A Delsarte–Yudin test of orthogonal simplices with 2 and 5 vertices as a ground state of 1/r⁴ on S⁴

N = 7 classical particles lie on the unit sphere in ℝ⁵, and r is the chord between two. The energy E sums 1/r⁴ over all 21 pairs, and E₀ is its minimum. The candidate is the vertices of regular simplices of 2 and 5 points, centred at 0 in mutually orthogonal subspaces.

Bounds are rounded outwards (lower ones down, upper ones up). Unlike other decimals, differences from a bound (also as percentages) use its printed value, and shares of the slack are rounded so that they add up.

The simplices contain 1 pair with inner product −1 and 10 pairs with inner product −1/4, and the other 10 pairs are orthogonal.

With t = x·y = 1 − r²/2, a pair has f(t) = 1/(2 − 2t)². The zonal polynomials of S⁴ are P₁ = t, P₂ = (5t² − 1)/4, P₃ = (7t³ − 3t)/4, P₄ = (21t⁴ − 14t² + 1)/8, … Decimals are calculated from unrounded values, and then rounded.
t | partners n (mean) | f | P₂ | P₃ | P₄
−1 | 2/7 | 1/16 | 1 | −1 | 1
−1/4 | 20/7 | 4/25 | −11/64 | 41/256 | 53/2048
0 | 20/7 | 1/4 | −1/4 | 0 | 1/8
So E/N = ½ Σ n f = 333/560. The candidate's structure factors S_k = 1 + Σ n P_k are S₁ = 0, S₂ = 9/112, S₃ = 75/64, S₄ = 879/512, so it's a 1-design. Any configuration's S_k are sums of squares, and for h = Σ c_k P_k,
2E/N = 7c₀ − h(1) + Σ n (f − h) + Σ_(k≥1) c_k S_k.
A bound needs h ≤ f and c₁, c₂, … ≥ 0.

Interpolating f at its own −1, −1/4, −1/4, 0, 0 gives Newton coefficients 1/16, 13/100, 21/125, 31/125, 41/125, and h = 29611/70000 + (143/175) P₁ + (5659/7500) P₂ + (74/175) P₃ + (328/2625) P₄. It proves E₀/N ≥ 0.2093, and misses the candidate by (c₂S₂ + c₃S₃ + c₄S₄)/2 ≈ 0.385.

In an ideal 2-design, the 6 partners would have Σt = −1, Σt² = 2/5. Radau quadrature puts them at −1 and the root of 25t + 3, with weights 0.32, 5.68. The divided differences of f at −1, −3/25, −3/25 are
order 0: 1/16, 625/3136, 625/3136
order 1: 975/6272, 15625/43904
order 2: 625/2744
Newton's products expand as
t + 1 = 1 + P₁
(t + 1)(t + 3/25) = 8/25 + (28/25) P₁ + (4/5) P₂
So h = 12769/43904 + (2575/6272) P₁ + (125/686) P₂. The slack f − h = (625/43904)(t + 1)(t + 3/25)²(23 − 16t)/(1 − t)² is nonnegative on [−1, 1). Hence E₀/N ≥ (7c₀ − h(1))/2 = (7 × 12769/43904 − 2771/3136)/2, and
0.5761 ≤ E₀/N ≤ 0.5947.

These bounds differ by 0.0186, which is 3.1% of the upper bound. Of the slack, 24.1% comes from t = −1/4, 36.4% from t = 0 and 39.5% from S₂. The best of 100 numerical descents has the candidate's energy, to 0.01% of the gap, so its optimality is left open here.

Lower degrees give 0.551 (degree 1, contacts at −0.167).